Charge transfer with four strictly correlated electrons on 9 sites of a kagome lattice

A finite lattice model has four electrons, at most two per site. Along two unit vectors at 60°, the sites are A (2,0), B (3,0), C (2,1), D (1,2), E (2,2), F (3,2), G (0,3), H (2,3), J (2,4):

   A B
    C
   D E F
  G   H
       J

The Coulomb pair energy 120/r is rounded to w = 120, 69, 60, 45, 40, 33, 30 at squared distances r² = 1, 3, 4, 7, 9, 13, 16. A pair on one site has w = 180. For 0 ≤ x ≤ 0.7 the mean occupations are ρ = A 0.3, B 0.3, C 0.6, D 0.6, E 0.9 − x, F 0.7 − x, G 0.1 + x, H 0.5, J x. A plan is a mixture of configurations (lists of occupied sites) with these means, and V(x) is the least mean repulsion of any plan.

The pair energies are
    A   B   C   D   E   F   G   H   J
A 180 120 120  69  60  45  45  40  30
B     180 120  60  69  60  40  45  33
C         180 120 120  69  60  60  40
D             180 120  60 120  69  45
E                 180 120  69 120  60
F                     180  45 120  69
G                         180  60  45
H                             180 120
J                                 180

Lower bounds. For a potential u on the sites, let c be the least of repulsion minus summed u over the 414 configurations. Averaging over a plan gives V(x) ≥ c + Σ u_i ρ_i(x), a line of slope u_G + u_J − u_E − u_F. Each u below is optimal at the stated x, and a configuration that attains c is in brackets.
1. At x = 0, u = (50, 65, 185, 134, 245, 140, 8, 134, 0) has c = 474 − 569 = −95 (ADEF) and Σuρ = 612.2 − 377x, so V ≥ 517.2 − 377x.
2. At x = 0.7, u = (6, 4, 91, 102, 66, 0, 27, 51, 0) has c = 385 − 175 = 210 (ACGH) and Σuρ = 206.4 − 39x, so V ≥ 416.4 − 39x.
3. Lines 1 and 2 cross at x ≈ 0.30, where u = (62, 66, 161, 119, 169, 90, 30, 95, 0) has c = 520 − 487 = 33 (ACEH) and Σuρ = 472 − 229x, so V ≥ 505 − 229x.
4. Lines 1 and 3 cross at x ≈ 0.08, where u = (48, 62, 180, 129, 204, 101, 6, 96, 0) has c = 520 − 528 = −8 (ACEH) and Σuρ = 521.3 − 299x, so V ≥ 513.3 − 299x.
5. Lines 2 and 3 cross at x ≈ 0.47, where u = (52, 52, 146, 155, 155, 80, 71, 94, 0) has c = 385 − 363 = 22 (ACGH) and Σuρ = 461.4 − 164x, so V ≥ 483.4 − 164x.
6. Lines 3 and 4 cross at x ≈ 0.12, where u = (63, 77, 162, 111, 171, 101, 21, 96, 0) has c = 520 − 492 = 28 (ACEH) and Σuρ = 480.5 − 251x, so V ≥ 508.5 − 251x.
7. Lines 3 and 5 cross at x ≈ 0.33, where u = (60, 64, 159, 159, 168, 89, 71, 95, 0) has c = 478 − 482 = −4 (ADEH) and Σuρ = 496.1 − 186x, so V ≥ 492.1 − 186x.
8. Lines 2 and 5 cross at x ≈ 0.54, where u = (15, 15, 109, 118, 118, 43, 34, 94, 0) has c = 385 − 252 = 133 (ACGH) and Σuρ = 331.9 − 127x, so V ≥ 464.9 − 127x.
9. Lines 3 and 6 cross at x ≈ 0.16, where u = (63, 68, 162, 120, 171, 92, 30, 96, 0) has c = 520 − 492 = 28 (ACEH) and Σuρ = 477.8 − 233x, so V ≥ 505.8 − 233x.
10. Lines 5 and 7 cross at x ≈ 0.40, where u = (52, 56, 147, 155, 160, 85, 71, 95, 0) has c = 478 − 462 = 16 (ADEH) and Σuρ = 471.7 − 174x, so V ≥ 487.7 − 174x.
11. Lines 2 and 8 cross at x ≈ 0.55, where u = (6, 6, 91, 100, 66, 0, 25, 51, 0) has c = 385 − 173 = 212 (ACGH) and Σuρ = 205.6 − 41x, so V ≥ 417.6 − 41x.
12. Lines 5 and 10 cross at x = 0.43, where u = (52, 55, 146, 155, 158, 83, 71, 94, 0) has c = 478 − 459 = 19 (ADEH) and Σuρ = 467.1 − 170x, so V ≥ 486.1 − 170x.

Upper bounds. At both ends, and wherever the highest line changes, a plan attains it:
x = 0: 0.3 ADEF + 0.2 BCEH + 0.1 BDEH + 0.1 CDEF + 0.1 CDFH + 0.1 CEFG + 0.1 CEFH costs 0.3·474 + 0.2·534 + 0.1·483 + 0.1·609 + 0.1·498 + 0.1·483 + 0.1·609 = 517.2.
Lines 1 and 4, x = 3.9/78 = 0.05: 0.3 ADEF + 0.2 BCEH + 0.2 CDFH + 0.15 CEFG + 0.1 BDEH + 0.05 CEEJ costs 0.3·474 + 0.2·534 + 0.2·498 + 0.15·483 + 0.1·483 + 0.05·580 = 498.35.
Lines 4 and 6, x = 4.8/48 = 0.1: 0.2 ADEF + 0.2 CDFH + 0.2 CEFG + 0.1 ACEH + 0.1 BCEH + 0.1 BDEH + 0.1 BDEJ costs 0.2·474 + 0.2·498 + 0.2·483 + 0.1·520 + 0.1·534 + 0.1·483 + 0.1·387 = 483.4.
Lines 6 and 9, x = 2.7/18 = 0.15: 0.2 CDFH + 0.2 CEFG + 0.15 ACEH + 0.15 BDEJ + 0.1 ADEF + 0.1 BDEH + 0.05 AEFG + 0.05 BCDH costs 0.2·498 + 0.2·483 + 0.15·520 + 0.15·387 + 0.1·474 + 0.1·483 + 0.05·384 + 0.05·474 = 470.85.
Lines 9 and 3, x = 0.8/4 = 0.2: 0.2 BDEJ + 0.2 CDFH + 0.2 CEFG + 0.1 ACEH + 0.1 ADEH + 0.1 AEFG + 0.1 BCDH costs 0.2·387 + 0.2·498 + 0.2·483 + 0.1·520 + 0.1·478 + 0.1·384 + 0.1·474 = 459.2.
Lines 3 and 7, x = 12.9/43 = 0.3: 0.3 BDEJ + 0.2 AEFG + 0.2 CCGH + 0.2 CDFH + 0.1 ADEH costs 0.3·387 + 0.2·384 + 0.2·480 + 0.2·498 + 0.1·478 = 436.3.
Lines 7 and 10, x = 4.4/12 = 11/30: 7/30 ADEH + 0.2 BCGH + 2/15 CDFJ + 2/15 CEGJ + 0.1 BDEJ + 1/15 AEFG + 1/15 CDFG + 1/15 CDFH costs (7/30)·478 + 0.2·385 + (2/15)·403 + (2/15)·394 + 0.1·387 + (1/15)·384 + (1/15)·474 + (1/15)·498 = 423.9.
Lines 10 and 12, x = 1.6/4 = 0.4: 0.2 ADEH + 0.2 BCGH + 0.2 CEGJ + 0.1 ADFH + 0.1 BDEJ + 0.1 CDFG + 0.1 CDFJ costs 0.2·478 + 0.2·385 + 0.2·394 + 0.1·403 + 0.1·387 + 0.1·474 + 0.1·403 = 418.1.
Lines 12 and 5, x = 2.7/6 = 0.45: 0.2 BCGH + 0.2 CEGJ + 0.15 ADEH + 0.15 CDFJ + 0.1 ADEJ + 0.1 BDGH + 0.05 ADFH + 0.05 CDFG costs 0.2·385 + 0.2·394 + 0.15·478 + 0.15·403 + 0.1·384 + 0.1·394 + 0.05·403 + 0.05·474 = 409.6.
Lines 5 and 8, x = 18.5/37 = 0.5: 0.2 BDGH + 0.2 CDFJ + 0.2 CEGJ + 0.1 ACGH + 0.1 ADEH + 0.1 ADEJ + 0.1 BCGH costs 0.2·394 + 0.2·403 + 0.2·394 + 0.1·385 + 0.1·478 + 0.1·384 + 0.1·385 = 401.4.
Lines 8 and 11, x = 47.3/86 = 0.55: 0.25 BDGH + 0.2 CEGJ + 0.15 ACGH + 0.15 ADEJ + 0.15 CDFJ + 0.05 BCGH + 0.05 CDHJ costs 0.25·394 + 0.2·394 + 0.15·385 + 0.15·384 + 0.15·403 + 0.05·385 + 0.05·454 = 395.05.
Lines 11 and 2, x = 1.2/2 = 0.6: 0.2 ACGH + 0.2 BDGH + 0.2 CEGJ + 0.1 ADEJ + 0.1 BDGJ + 0.1 CDFJ + 0.1 CDHJ costs 0.2·385 + 0.2·394 + 0.2·394 + 0.1·384 + 0.1·343 + 0.1·403 + 0.1·454 = 393.
x = 0.7: 0.2 ACGH + 0.2 BDGJ + 0.2 CDHJ + 0.1 AEGJ + 0.1 BDGH + 0.1 CDGJ + 0.1 CEGJ costs 0.2·385 + 0.2·343 + 0.2·454 + 0.1·309 + 0.1·394 + 0.1·430 + 0.1·394 = 389.1.
Mixing neighbouring plans attains it in between, so V is exact throughout. Its greatest sag below its end-to-end chord is 26.2, and relative to that the largest gap was 122% with 2 lines, 33% with 3 or 4, 5.3% with 5 or 6, 5.1% with 7, 1.3% with 8 or 9 and 0.46% with 10 or 11.

At a kink two potentials are optimal, so their difference stops a combination of counts n from fluctuating:
x | slope | in every optimal plan
0.05 | −377 → −299 | 5n(J) + 3n(AG) + 2n(B) − 33n(H) − 34n(F) − 36n(E) = −67, and also n(EFH) = 2
0.1 | −299 → −251 | 5n(ABG) − 6n(CD) − 11n(E) = −12, and also n(CDE) = 2
0.15 | −251 → −233 | n(DG) − n(BF) = 0
0.2 | −233 → −229 | n(GJ) − n(BEF) = −1
0.3 | −229 → −186 | 43n(G) + 42n(D) + 2n(HJ) + n(EF) = 45, and also n(DG) = 1
11/30 | −186 → −174 | 2n(GHJ) + n(DF) − n(C) = 3
0.4 | −174 → −170 | 2n(EF) + n(BCH) = 3
0.45 | −170 → −164 | n(BEF) = 1
0.5 | −164 → −127 | n(HJ) = 1
0.55 | −127 → −41 | 9n(J) − 9n(CD) − 34n(FH) − 43n(E) = −43, and also n(EFH) = 1
0.6 | −41 → −39 | n(DG) − n(B) = 1
For any bias b between −127 and −41, V(x) − bx is least at x = 0.55.